Certified correlations of the spin-1 Heisenberg ladder with unequal legs

Each cell n ∈ ℤ has spins aₙ and bₙ of length 1 (ħ = 1), and

H = Σₙ [aₙ·aₙ₊₁ + 0.5 bₙ·bₙ₊₁ + 2 aₙ·bₙ].

Bound the mean of O = aₙ·aₙ₊₁, averaged over n, in every ground state, and then other correlations.

Bounds are rounded outwards (lower ones down, upper ones up). Widths come from the printed bounds.

The spectrum of O runs from −2 to 1. A matrix-product state of bond dimension χ = 48 has energy at most U = −4.7395 per cell. A ground state of H is a trial state for H + tΣₙO, so if that operator's energy is at least L(t), then t⟨O⟩ ≥ L(t) − U.

For t = 2, that operator is the sum of the translates of

K = 1.5 a₁·a₂ + 1.5 a₂·a₃ + 0.5 b₁·b₂ + 0.25 a₁·b₁ + 1.75 a₂·b₂.

The lowest sectors of K begin at −5.843 for total spin 0, −7.374 for 1 and −6.753 for 2. So ⟨O⟩ ≥ (−7.374 + 4.7395)/2 ≥ −1.318.

For t = −1, take

K = 0.5 b₁·b₂ + a₁·b₁ + a₂·b₂.

For total spin 0, with a₁ + b₁ of length 0, 1 or 2, the matrix is [[−4, −√3/3, 0], [−√3/3, −9/4, −√15/12], [0, −√15/12, 5/4]]. The lowest sectors of K begin at −4.175 for total spin 0, −3.489 for 1 and −2.158 for 2. The lowest is a root of 4λ³ + 20λ² + 3λ − 45. So ⟨O⟩ ≤ (−4.175 + 4.7395)/(−1) ≤ −0.564.

Averaged over translations, any state's density matrix on the consecutive sites a₁, b₁, a₂, b₂, a₃, b₃, a₄ (written a₁…a₄) has equal marginals on its first and last five spins. Minimizing the energy over all such matrices, at round values of t picked with hindsight from the optimization below, gives:

t | L(t) | ⟨O⟩
−1 | −4.090 | ≤ −0.649
−0.5 | −4.375 | ≤ −0.729
−0.2 | −4.6242 | ≤ −0.576
0.5 | −5.340 | ≥ −1.201
1 | −5.915 | ≥ −1.176
2 | −7.147 | ≥ −1.204

With t optimized for each side, and shown rounded, the interval closes as follows. Each row rests on separate certificates, which are not printed. Widths are fractions of the operator's spectral range.

best cluster tried of each length, by L(0) | L(0) | best t (lower, upper) | ⟨O⟩ | width | time
a₁…b₂ | −5.281 | 3.41, −1.094 | −1.811 to −0.570 | 41% | 0.4 s
a₁…a₃ | −4.901 | 1.674, −0.727 | −1.308 to −0.671 | 21% | 0.2 s
b₁…a₄ | −4.843 | 1.199, −0.614 | −1.212 to −0.701 | 17% | 0.4 s
a₁…a₄ | −4.814 | 0.923, −0.5288 | −1.175 to −0.731 | 15% | 0.8 s

Without any U, a₁…a₄ allows −1.501 to 1; with U = −3.49999 (χ = 1), −1.465 to 0.290; with U = −4.358 (χ = 2), −1.356 to −0.274; with U = −4.684 (χ = 4), −1.224 to −0.638; with U = −4.7303 (χ = 8), −1.185 to −0.714.

The same method bounds other means. The last two columns, from the density matrix that gives L(0) and from the trial state, are uncertified.

operator | spectral range | proved on a₁…a₄ | width | at L(0) | trial state
aₙ·aₙ₊₁ | 3 | −1.175 to −0.731 | 15% | −0.984 | −0.890
bₙ·bₙ₊₁ | 3 | −1.175 to −0.731 | 15% | −0.984 | −0.888
aₙ·bₙ | 3 | −1.822 to −1.488 | 11% | −1.669 | −1.703
(aₙ·bₙ)² | 3 | 2.639 to 3.485 | 28% | 3.075 | 3.167
bₙ·aₙ₊₁ | 3 | 0.644 to 0.945 | 10% | 0.830 | 0.756
(bₙ·aₙ₊₁)² | 3 | 1 to 1.095 | 3.2% | 1.018 | 1.036
bₙ·aₙ₊₂ | 3 | −1.020 to −0.348 | 22% | −0.729 | −0.474
aₙ·aₙ₊₂ | 3 | 0.349 to 0.904 | 19% | 0.705 | 0.461
bₙ·bₙ₊₂ | 3 | 0.341 to 0.904 | 19% | 0.705 | 0.468

These averages over n have consequences. The spins aₙ and bₙ are entangled for at least some n, as −1.488 < −1, the limit for separable states.